Deep tunnelling of CD₃ in methacryloyl fluoride

The CD₃ group of methacryloyl fluoride (SMILES C=C(C)C(=O)F), with the dihedral O–C–C–C(also bonded to H and H) near 180°, turns about its C–C bond. In cm⁻¹, on 2π-periodic functions,

H = −2.78 d²/dφ² + V, V = 623(1 − cos 3φ)/2.

V was fitted to MP2/def2-TZVP energies along a relaxed scan, and F = 2.78 comes from the reduced moment of inertia; the rounded numbers define H.

The ground state, of energy E₀, has period 2π/3. The lowest level whose state gains a phase exp(2πi/3) over that angle lies higher by δ. Bound δ without subtracting two energies. All claims are about this model, not about experiment.

Bounds on E₀, δ and the integrals M and R are rounded outwards (lower ones down, upper ones up), but the tabulated q± and ψ± to the nearest. Ratios, percentages and bounds on δ come from the printed numbers.

Put θ = 3φ, let ψ be the ground state, and write M = ∫ψ² dθ and R = ∫ψ⁻² dθ over one period. Write the other state as fψ, with f(θ + 2π) = exp(2πi/3)f(θ). Then δ = min 25.02∫ψ²|f′|²/∫ψ²|f|². Over any period f changes by √3|f|, so by Cauchy–Schwarz 3|f|² ≤ R∫ψ²|f′|², and δ ≥ 75.06/(MR). Since it is one cosine, V rises all the way from θ = 0 to π, and ψ falls. Now try f = 1 + (exp(2πi/3) − 1)t, with t(θ) = R⁻¹∫₀^θ ψ⁻². It has |f|² = 1 − 3t(1 − t), and ψ²t ≤ θ/R up to π, so ∫ψ²|f|² ≥ M − 3π²/R and δ ≤ 75.06/(MR − 3π²).

A rough E₀ is enough. With c = cos θ, exp(2.37c) has local energy 170.9652 − 252.2026c + 140.5348c² ≥ 57.8, which is Barta's lower bound. The state cos^10(θ/2) has ⟨c⟩ = 10/11 and energy 25.02·10²/76 + 623/22 ≈ 32.92 + 28.32. So 57.8 ≤ E₀ ≤ 61.3.

Start at the barrier top with ψ = 1, ψ′ = 0, and follow ψ″ = qψ, q = (V − E₀)/25.02, into the well. By Sturm's comparison a larger q makes ψ larger. On 4 steps of 45°, use q₊ = (max V − 57.8)/25.02 or q₋ = (min V − 61.3)/25.02, with values of ψ± at each step's end:

θ | V | q₋ | q₊ | ψ₋ | ψ₊
180° to 135° | 623.0 to 531.8 | 18.80 | 22.59 | 15.1 | 20.9
135° to 90° | 531.8 to 311.5 | 10.00 | 18.94 | 214 | 667
90° to 45° | 311.5 to 91.2 | 1.196 | 10.14 | 898 | 9620
45° to 0° | 91.2 to 0.0 | −2.450 | 1.336 | held | 41400

The first entries are cosh(4.336π/4) and cosh(4.753π/4). ψ₋ is held constant from the step on which it would turn down, since the true ψ keeps rising. Integrating exactly, M ≤ 2∫ψ₊² ≤ 1.06×10⁹ and R ≤ 2∫ψ₋⁻² ≤ 0.462, which already proves δ ≥ 1.53×10⁻⁷ cm⁻¹. The table refines the steps, and its starred rows use 60.818 ≤ E₀ ≤ 60.82, from 11 plane waves and a Schur complement.

steps | M | R | δ | upper/lower | time
4 | [1770000, 1.06×10⁹] | [0.420, 0.462] | [1.53×10⁻⁷, 0.000101] | 660 | 1 ms
20 | [3.42×10⁷, 1.31×10⁸] | [0.4214, 0.4252] | [1.34×10⁻⁶, 5.21×10⁻⁶] | 3.9 | 2 ms
100 | [5.64×10⁷, 8.14×10⁷] | [0.4219, 0.4237] | [2.17×10⁻⁶, 3.16×10⁻⁶] | 1.46 | 7 ms
500 | [6.22×10⁷, 7.39×10⁷] | [0.4220, 0.4235] | [2.39×10⁻⁶, 2.86×10⁻⁶] | 1.20 | 40 ms
2500 | [6.34×10⁷, 7.25×10⁷] | [0.4221, 0.4235] | [2.44×10⁻⁶, 2.81×10⁻⁶] | 1.15 | 200 ms
2500* | [6.452×10⁷, 6.516×10⁷] | [0.423247, 0.423264] | [2.721×10⁻⁶, 2.749×10⁻⁶] | 1.010 | 200 ms
20000* | [6.4797×10⁷, 6.4882×10⁷] | [0.4232542, 0.4232570] | [2.7332×10⁻⁶, 2.7369×10⁻⁶] | 1.0014 | 1.5 s

At 2500 steps the rough E₀ accounts for 93% of ln(upper/lower). In the end E₀ is known to 0.002 cm⁻¹ and δ to 3.7×10⁻⁹, or 0.14% of itself; subtraction would need both levels to 11 digits (uncertified, it gives 2.7350×10⁻⁶). Half a tunnelling period of the CD₃ group in methacryloyl fluoride is about 6.1×10⁻⁶ s. Mathieu's deep-well formula 150.12·√(2/π)·s^(3/4)·exp(−4√s), with s = 623/25.02 ≈ 24.9001, gives 2.86×10⁻⁶, or 1.05 times the lower bound.

Gaps and ratios use the printed bounds unless stated. Intermediate decimals and uncertified values are each rounded from full precision. The final bounds are the row with 20000 steps, and the worked staircase is the first row.